The order of the levels of a one-electron model of Ge

In the continuum in three dimensions, H = −½∇² + V(r) in atomic units, with V(r) = −(1 + 31/(1 + 3(e^(1.4r) − 1)))/r. The parameters are round model values. A level's label starts with its number of radial nodes plus ℓ + 1. In what order do the bound levels come, as 32 spin-½ particles fill them, and how short a proof does each step have?

Bounds are rounded outwards (lower ones down, upper ones up), and each staircase's heights away from the curve that it bounds, sometimes with an extra margin. Gaps between levels come from the printed numbers.

At a fixed energy ε, w = √r times the radial function obeys w″ = Qw in the variable ln r, with Q = (ℓ + ½)² + 2r²(V − ε). By Sturm's theorem its zeros count the sector's levels below ε, and raising Q can only remove zeros. So a staircase above Q can prove that one level is below ε, and a staircase below Q that the next is above. The table lists consecutive levels from a validated integration, leaving out the deepest, with the running number of states. It then gives the gap to the next level, between the middles of their intervals and relative to the lower one's binding energy, a separating ε, and the fewest steps found for the two staircases, with at most 60 each and round radii.

level | E between | states | gap | ε | steps
2s | −49.30 and −49.29 | 4 | 11% | – | none found
2p | −44.11 and −44.10 | 10 | 85% | −25 | 7 + 6
3s | −6.542 and −6.541 | 12 | 27% | – | none found
3p | −4.769 and −4.768 | 18 | 67% | −2.5 | 14 + 8
3d | −1.563 and −1.562 | 28 | 66% | −1 | 16 + 23
4s | −0.5317 and −0.5316 | 30 | 56% | −0.32 | 30 + 37
4p | −0.2347 and −0.2346 | 36 | 53% | −0.15 | 21 + 22
5s | −0.1095 and −0.1094 | 38 | 33% | – | none found
5p | −0.07285 and −0.07284 | 44 | 21% | – | none found
4d | −0.05721 and −0.05720 | 54 | – | – | –
In this model the 32 particles leave four places free in 4p.

Three of these pairs of staircases are written out below. On a step of height ±k², let a be k times its length in ln r. Then y = w′/w becomes k(y + k tanh a)/(k + y tanh a) for +k², and k(y − k tan a)/(k + y tan a) for −k². A finite first step starts w at y = k, and the last step adds a zero if it's entered with y < −k. A wall is an infinitely high step, which starts w at zero or ends the count. Each row gives the radius where a step ends, its height (proved in interval arithmetic), a, the new y and the zeros so far. The proof itself uses unrounded a and y.

For 2p < −25, Q = 2.25 − 2r + 50r² − 62r/(3e^(1.4r) − 2), and a staircase above Q must give at least one zero:
r | height | a | y | zeros
0.043 | 2.26 | – | 1.503 | 0
0.074 | 0.01 | 0.05429 | 0.8311 | 0
0.11 | −1.08 | 0.4120 | 0.2794 | 0
0.255 | −1.91 | 1.162 | −1.985 | 0
0.35 | 0.19 | 0.1380 | −5.126 | 0
0.63 | 13.4 | 2.152 | 4.306 | 1
∞ | wall | – | – | 1

For 3s > −25, Q = 0.25 − 2r + 50r² − 62r/(3e^(1.4r) − 2), and a staircase below Q must give at most two zeros:
r | height | a | y | zeros
0.0025 | 0.09 | – | 0.3000 | 0
0.0077 | −0.23 | 0.5395 | 0.009349 | 0
0.016 | −0.7 | 0.6119 | −0.5733 | 0
0.0295 | −1.39 | 0.7213 | −2.813 | 0
0.44 | −4.5 | 5.733 | −0.8328 | 2
∞ | 1.37 | – | k ≈ 1.170 | 2

For 3p < −2.5, Q = 2.25 − 2r + 5r² − 62r/(3e^(1.4r) − 2), and a staircase above Q must give at least two zeros:
r | height | a | y | zeros
0.029 | 2.26 | – | 1.503 | 0
0.049 | 0.6 | 0.4063 | 1.031 | 0
0.07 | −0.34 | 0.2080 | 0.6612 | 0
0.092 | −1.18 | 0.2969 | 0.2772 | 0
0.115 | −1.93 | 0.3100 | −0.1577 | 0
0.145 | −2.59 | 0.3730 | −0.8190 | 0
0.29 | −3.3 | 1.259 | 16.17 | 1
0.53 | −5.04 | 1.354 | 0.1779 | 1
0.66 | −4.25 | 0.4522 | −0.7905 | 1
0.79 | −3.14 | 0.3186 | −1.612 | 1
0.97 | −1.2 | 0.2249 | −2.808 | 1
1.25 | 2.49 | 0.4002 | −6.822 | 1
2.1 | 17.73 | 2.184 | 4.687 | 2
∞ | wall | – | – | 2

For 3d > −2.5, Q = 6.25 − 2r + 5r² − 62r/(3e^(1.4r) − 2), and a staircase below Q must give no zeros:
r | height | a | y | zeros
0.105 | 1.68 | – | 1.296 | 0
0.155 | 0.49 | 0.2726 | 0.9931 | 0
0.2 | −0.25 | 0.1274 | 0.7406 | 0
0.26 | −0.89 | 0.2475 | 0.4190 | 0
0.62 | −1.38 | 1.021 | −0.9466 | 0
0.81 | −0.54 | 0.1964 | −1.469 | 0
1.1 | 1.05 | 0.3136 | −2.052 | 0
∞ | 4.41 | – | k ≈ 2.100 | 0

For 3d < −1, Q = 6.25 − 2r + 2r² − 62r/(3e^(1.4r) − 2), and a staircase above Q must give at least one zero:
r | height | a | y | zeros
0.074 | 6.26 | – | 2.502 | 0
0.115 | 2.66 | 0.7190 | 1.803 | 0
0.15 | 1.37 | 0.3110 | 1.472 | 0
0.185 | 0.53 | 0.1527 | 1.211 | 0
0.22 | −0.13 | 0.06247 | 0.9823 | 0
0.26 | −0.64 | 0.1336 | 0.7508 | 0
0.31 | −1.09 | 0.1836 | 0.4913 | 0
0.37 | −1.48 | 0.2152 | 0.2070 | 0
0.59 | −1.77 | 0.6208 | −0.6698 | 0
0.7 | −1.41 | 0.2030 | −1.034 | 0
0.83 | −0.81 | 0.1533 | −1.427 | 0
0.98 | 0.03 | 0.02877 | −1.863 | 0
1.2 | 1.46 | 0.2447 | −2.497 | 0
1.55 | 4 | 0.5119 | −3.779 | 0
2.45 | 11.68 | 1.565 | 49.27 | 1
∞ | wall | – | – | 1

For 4s > −1, Q = 0.25 − 2r + 2r² − 62r/(3e^(1.4r) − 2), and a staircase below Q must give at most three zeros:
r | height | a | y | zeros
0.0014 | 0.16 | – | 0.4000 | 0
0.0033 | 0.04 | 0.1715 | 0.3239 | 0
0.0054 | −0.09 | 0.1477 | 0.2406 | 0
0.0074 | −0.21 | 0.1444 | 0.1616 | 0
0.0099 | −0.36 | 0.1746 | 0.05326 | 0
0.013 | −0.54 | 0.2002 | −0.09445 | 0
0.017 | −0.77 | 0.2354 | −0.3130 | 0
0.0225 | −1.07 | 0.2899 | −0.6833 | 0
0.03 | −1.46 | 0.3476 | −1.410 | 0
0.041 | −1.99 | 0.4407 | −3.926 | 0
0.087 | −3.8 | 1.467 | 1.236 | 1
0.11 | −4.5 | 0.4976 | 0.06367 | 1
0.135 | −5.14 | 0.4643 | −1.057 | 1
0.175 | −5.96 | 0.6335 | −4.179 | 1
0.88 | −7.94 | 4.551 | 2.649 | 3
1.05 | −6.55 | 0.4520 | 0.9358 | 3
1.2 | −5.54 | 0.3143 | 0.1511 | 3
1.4 | −4.55 | 0.3288 | −0.5631 | 3
1.6 | −3.13 | 0.2362 | −1.071 | 3
1.85 | −1.62 | 0.1848 | −1.553 | 3
2.2 | 0.37 | 0.1054 | −2.035 | 3
2.95 | 3.37 | 0.5385 | −2.490 | 3
∞ | 10.76 | – | k ≈ 3.280 | 3